A Delsarte–Yudin test of the harmonic frame {0, 1, 2, 4, 8} modulo 15 as a ground state of exp(−r²) on ℂP⁴

N = 15 pure states of a system with 5 levels act as classical particles. Unit vectors x and y have the distance r = √(1 − |⟨x,y⟩|²). The energy E sums exp(−r²) over all 105 pairs, and E₀ is its minimum. The candidate is the states with amplitudes ω^(ja)/√5, where ω = exp(2πi/15), a runs over 0, 1, 2, 4, 8, and j = 0, …, 14.

Bounds are rounded outwards (lower ones down, upper ones up). Unlike other decimals, differences from a bound (also as percentages) use its printed value.

Among the a, the differences 1, 2, …, 7 modulo 15 occur 2, 2, 1, 2, 0, 1, 2 times. So |Σ ω^(ja)|² = 6, 6, 0, 6, 1, 0, 6 for j = 1, …, 7, and dividing by 25 gives the squared overlaps.

With t = |⟨x,y⟩|², a pair has f(t) = exp(t − 1). The zonal polynomials of ℂP⁴ are P₁ = (5t − 1)/4, P₂ = (21t² − 12t + 1)/10, P₃ = (84t³ − 84t² + 21t − 1)/20, P₄ = (330t⁴ − 480t³ + 216t² − 32t + 1)/35, … Decimals are calculated from unrounded values, and then rounded.
t | partners n | f | P₁ | P₂ | P₃ | P₄
0 | 4 | 0.367879 | −1/4 | 1/10 | −1/20 | 1/35
1/25 | 2 | 0.382893 | −1/5 | 173/3125 | −1129/78125 | 2791/2734375
6/25 | 8 | 0.467666 | 1/20 | −419/6250 | 5669/312500 | 17261/2734375
So E/N = ½ Σ n f = 2.98932. The candidate's structure factors S_k = 1 + Σ n P_k are S₁ = 0, S₂ = 609/625, S₃ = 14316/15625, S₄ = 638109/546875, so it's a 1-design. Any configuration's S_k are sums of squares, and for h = Σ c_k P_k,
2E/N = 15c₀ − h(1) + Σ n (f − h) + Σ_(k≥1) c_k S_k.
A bound needs h ≤ f and c₁, c₂, … ≥ 0.

Interpolating f at its own 0, 1/25, 1/25, 6/25, 6/25 gives Newton coefficients 0.367879, 0.375336, 0.188919, 0.066479, 0.0171609, and h = 0.455707 + 0.396696 P₁ + 0.123178 P₂ + 0.020464 P₃ + 0.00182009 P₄. It proves E₀/N ≥ 2.9188, and misses the candidate by (c₂S₂ + c₃S₃ + c₄S₄)/2 ≈ 0.071.

With S₁ = 0 the 14 partners have the mean t = 1/7, so Jensen's inequality suggests a tangent there. At t = 1/7, f = 0.424373 and f′ = 0.424373, so the tangent is h = 0.448623 + 0.339498 P₁. The slack f − h = (t − 1/7)² f⁽²⁾(ξ)/2 is nonnegative, like every derivative of f. Hence E₀/N ≥ (15c₀ − h(1))/2 ≈ (15 × 0.448623 − 0.788121)/2, and
2.9706 ≤ E₀/N ≤ 2.9894.

These bounds differ by 0.0188, which is 9.4% of the 0.201 saved over random positions. Of the slack, 44.2% comes from t = 0, 11.6% from t = 1/25 and 44.2% from t = 6/25. The candidate is not a ground state: numerical descent reaches a verified E/N ≤ 2.9708, which is below the candidate's E/N by 0.0185, or 98% of the gap. So 2.9706 ≤ E₀/N ≤ 2.9708.